Proving Temple's hypothesis for ¹Σg⁺, ³Σu⁺ and ¹Σu⁺ in N₂¹²⁺ at R = 0.3 bohr

Two electrons move in the continuum around fixed nuclei: N(1) and N(2) are a distance R apart, where R = 0.3. In atomic units Ĥ = h₁ + h₂ + 1/r₁₂, with h = −∇²/2 − 7/r_N(1) − 7/r_N(2). Energies omit the nuclear repulsion, 49/0.3 ≈ 163.333. The point group is D∞h, of whose rotations about the z axis only multiples of 45° are used to sort the states. In each of the sectors ¹Σg⁺ (totally symmetric), ³Σu⁺ (transforming like z) and ¹Σu⁺, the levels are E₀ ≤ E₁ ≤ …, with each multiplet counted once. How much repulsion must a bound on E₁ keep for Temple's inequality to bound E₀?

Bounds are rounded outwards (lower ones and ρ down, upper ones up). Gaps and widths come from the printed numbers, and the gaps are rounded up.

For a normalized ψ of K symmetrized correlated Gaussians, λ = ⟨Ĥ⟩ is an upper bound and r = (Ĥ − λ)ψ is the residual. If λ < ρ ≤ E₁, then (Ĥ − E₀)(Ĥ − ρ) ≥ 0, which gives Temple's E₀ ≥ λ − ‖r‖²/(ρ − λ). Even with half its kinetic energy, h is certified to stay above −78. So with T the electrons' kinetic energy and any s > 0, Ĥ + c ≥ (T + s)/2 for c = 156 + s/2. Dividing the product by Ĥ + c discounts the residual's short wavelengths, and gives the weighted bound E₀ ≥ λ − μ(ρ + c)/(ρ − λ) for a certified μ ≥ 2⟨r|(T + s)⁻¹|r⟩. Both norms are rounded up far enough to cover the rounding of λ.

The states of h below −8 are counted by the eigenvalues above 1 of its Birman–Schwinger kernel. Expanding that in 1300 Sturmians, with a bound on the rest, shows that eigenvalue number 15 is at most 0.92, so there are only 14: 4×σg + 2×σu + 2×πu + πg + δg. Gaussian orbitals |i⟩ approximate those, and σu + πg + 2×σg + πu more, marked °, allow for correlation. Bounds on their residuals prove h ≥ Σ eᵢ|i⟩⟨i| − 8(1 − P), where P projects on all 21. These are the main ones used below, with their radius about the centre of charge and their e:

orbital | √⟨r²⟩ | e
1σg | 0.227 | −52.840
1σu | 0.314 | −33.026
1πu | 0.466 | −20.790
2σg | 0.647 | −17.442
2σu | 0.84 | −12.533
3σg | 0.74 | −11.634
1πg | 0.78 | −11.126
4σg | 1.3 | −8.623
3σu° | 0.54 | −2.722
5σg° | 0.51 | −2.478
6σg° | 0.69 | 0.613

Without repulsion a configuration has its bare energy, the sum of its e. A state with an electron outside P is only known to lie above −52.840 − 8 = −60.840, a ceiling on every bound from these orbitals. Bazley's projection restores part of the repulsion: by Cauchy–Schwarz, 1/r₁₂ is at least the operator that is (Q r₁₂ Q)⁻¹ on a set Q of configurations and 0 elsewhere, so that replacement lowers every level. A bound is set either by an eigenvalue of the matrix inside Q or by something left outside. Q starts from the lowest two configurations. Each later step adds the lowest one outside if that holds the bound down, and otherwise the one that gains most at that step. The first few give a certificate: with their bare energies D on a diagonal and a rounded matrix M ≥ Q r₁₂ Q, completing squares in D + M⁻¹ − x leaves as many negative ones as there are eigenvalues below x. That is done with the exact M⁻¹ and shown rounded, without terms under 0.0005, and rounding M and x can leave it a little below the table's row for the same configurations. The conclusions use each table's last row, and not these short certificates. Each table also shows how far below λ the two bounds on E₀ fall with that ρ, rounded up.

¹Σg⁺ has 6·7/2 (σg⊗σg) + 3·4/2 (σu⊗σu) + 3·4/2 (πu⊗πu) + 2·3/2 (πg⊗πg) + 1·2/2 (δg⊗δg) = 37 configurations. With K = 128 (15 s), λ = −101.2663038, ‖r‖² = 15.8, s = 50, c = 181 and μ = 9.01×10⁻⁶.

added to Q | its bare energy | ρ set by | ρ | ρ − λ | Temple gap | weighted gap
nothing |  | 1σg 2σg | −70.29 | 30.9763038 | 0.511 | 0.0000323
(1σg)² | −52.840 − 52.840 = −105.680 | 1σg 2σg | −70.29 | 30.9763038 | 0.511 | 0.0000323
1σg 2σg | −52.840 − 17.442 = −70.282 | Q's matrix | −68.65 | 32.6163038 | 0.485 | 0.0000311
1σg 6σg° | −52.840 + 0.613 = −52.227 | Q's matrix | −68.58 | 32.6863038 | 0.484 | 0.0000310
1σg 4σg | −52.840 − 8.623 = −61.463 | Q's matrix | −68.44 | 32.8263038 | 0.482 | 0.0000309
(1πu)² | −20.790 − 20.790 = −41.580 | Q's matrix | −68.41 | 32.8563038 | 0.481 | 0.0000309
1σu 2σu | −33.026 − 12.533 = −45.559 | Q's matrix | −68.39 | 32.8763038 | 0.481 | 0.0000309
all 37 |  | Q's matrix | −68.30 | 32.9663038 | 0.480 | 0.0000309

Dropping the repulsion already gives ρ > λ. For the first three, with x = −68.583:

rows of M | rows of M⁻¹, to four decimals | diagonal of D + M⁻¹ − x
0.292  −0.074  −0.048 | 3.6163  0.4931  0.4055 | −33.4807
−0.074  0.634  −0.111 | 0.4931  1.7009  0.3774 | 0.0019
−0.048  −0.111  0.563 | 0.4055  0.3774  1.8852 | 18.2412

The quadratic form is about −33.481(v₁ − 0.015v₂ − 0.012v₃)² + 18.246(v₃ + 0.021v₂)² + 0.0011v₂². Outside Q nothing is below (1σu)² at −66.052, so E₁ ≥ −68.583, against the table's −68.58.

³Σu⁺ has 6·3 (σg⊗σu) + 3·2 (πu⊗πg) = 24 configurations. With K = 128 (15 s), λ = −83.1384784, ‖r‖² = 16.4, s = 50, c = 181 and μ = 1.54×10⁻⁵.

added to Q | its bare energy | ρ set by | ρ | ρ − λ | Temple gap | weighted gap
nothing |  | 1σg 2σu | −65.38 | 17.7584784 | 0.924 | 0.0001003
1σg 1σu | −52.840 − 33.026 = −85.866 | 1σg 2σu | −65.38 | 17.7584784 | 0.924 | 0.0001003
1σg 2σu | −52.840 − 12.533 = −65.373 | Q's matrix | −64.14 | 18.9984784 | 0.864 | 0.0000948
1σg 3σu° | −52.840 − 2.722 = −55.562 | Q's matrix | −64.02 | 19.1184784 | 0.858 | 0.0000943
1σu 5σg° | −33.026 − 2.478 = −35.504 | Q's matrix | −64.01 | 19.1284784 | 0.858 | 0.0000942
1σu 2σg | −33.026 − 17.442 = −50.468 | Q's matrix | −64.00 | 19.1384784 | 0.857 | 0.0000942
1σu 3σg | −33.026 − 11.634 = −44.660 | Q's matrix | −63.99 | 19.1484784 | 0.857 | 0.0000942
all 24 |  | Q's matrix | −63.98 | 19.1584784 | 0.857 | 0.0000941

Dropping the repulsion already gives ρ > λ. For the first three, with x = −64.012:

rows of M | rows of M⁻¹, to four decimals | diagonal of D + M⁻¹ − x
0.420  −0.070  −0.055 | 2.4859  0.3099  0.4072 | −19.3681
−0.070  0.819  −0.196 | 0.3099  1.3904  0.5970 | 0.0294
−0.055  −0.196  0.485 | 0.4072  0.5970  2.3493 | 10.7993

The quadratic form is about −19.368(v₁ − 0.016v₂ − 0.021v₃)² + 10.808(v₃ + 0.056v₂)² + 0.0006v₂². Outside Q nothing is below the ceiling at −60.840, so E₁ ≥ −64.012.

¹Σu⁺ has 6·3 (σg⊗σu) + 3·2 (πu⊗πg) = 24 configurations. With K = 128 (13 s), λ = −81.178053, ‖r‖² = 16.4, s = 50, c = 181 and μ = 1.85×10⁻⁵.

added to Q | its bare energy | ρ set by | ρ | ρ − λ | Temple gap | weighted gap
nothing |  | 1σg 2σu | −65.373 | 15.805053 | 1.04 | 0.000136
1σg 1σu | −52.840 − 33.026 = −85.866 | 1σg 2σu | −65.373 | 15.805053 | 1.04 | 0.000136
1σg 2σu | −52.840 − 12.533 = −65.373 | Q's matrix | −64.094 | 17.084053 | 0.960 | 0.000127
1σg 3σu° | −52.840 − 2.722 = −55.562 | Q's matrix | −63.926 | 17.252053 | 0.951 | 0.000126
1σu 2σg | −33.026 − 17.442 = −50.468 | Q's matrix | −63.894 | 17.284053 | 0.949 | 0.000126
1σu 5σg° | −33.026 − 2.478 = −35.504 | Q's matrix | −63.885 | 17.293053 | 0.949 | 0.000126
1πu 1πg | −20.790 − 11.126 = −31.916 | Q's matrix | −63.878 | 17.300053 | 0.948 | 0.000126
all 24 |  | Q's matrix | −63.840 | 17.338053 | 0.946 | 0.000126

Dropping the repulsion already gives ρ > λ. For the first three, with x = −63.93:

rows of M | rows of M⁻¹, to four decimals | diagonal of D + M⁻¹ − x
0.284  −0.088  −0.071 | 3.9331  0.6366  0.8591 | −18.0029
−0.088  0.815  −0.201 | 0.6366  1.4733  0.7201 | 0.0303
−0.071  −0.201  0.474 | 0.8591  0.7201  2.5437 | 10.9117

The quadratic form is about −18.003(v₁ − 0.035v₂ − 0.048v₃)² + 10.953(v₃ + 0.069v₂)² + 0.0014v₂². Outside Q nothing is below the ceiling at −60.840, so E₁ ≥ −63.93, against the table's −63.926.

Below, E₀ is enclosed by λ and the smallest gap. Separate Ritz calculations bound E₁ from above. The width of E₀'s enclosure is given relative to the ionization energy (the ion's ground energy, from a separate trial function, less this level's upper bound: −52.838 + 101.266 = 48.428 for ¹Σg⁺, −52.838 + 83.138 = 30.300 for ³Σu⁺, −52.838 + 81.178 = 28.340 for ¹Σu⁺).

sector | leading configurations of E₀ → E₁ (uncertified) | E₀ | width | E₁ | E₁ − E₀
¹Σg⁺ | (1σg)² (over 99%) → 1σg 2σg (99%) | [−101.2663347, −101.2663038] | 0.000064% | [−68.3, −68.190] | [32.966, 33.077]
³Σu⁺ | 1σg 1σu (over 99%) → 1σg 2σu (over 99%) | [−83.1385725, −83.1384784] | 0.00031% | [−63.98, −63.904] | [19.158, 19.235]
¹Σu⁺ | 1σg 1σu (over 99%) → 1σg 2σu (over 99%) | [−81.178179, −81.178053] | 0.00044% | [−63.84, −63.685] | [17.338, 17.494]

The second Ritz value of ψ's Gaussians, −67.832 in ¹Σg⁺, −63.664 in ³Σu⁺ and −63.410 in ¹Σu⁺, is above E₁ and would be a false ρ. The lowest triplet is ³Σu⁺, as the same methods give ³Πu ≥ −71.390, ³Σg⁺ ≥ −68.536, ³Πg ≥ −62.513 and at least −61.999 in every other sector.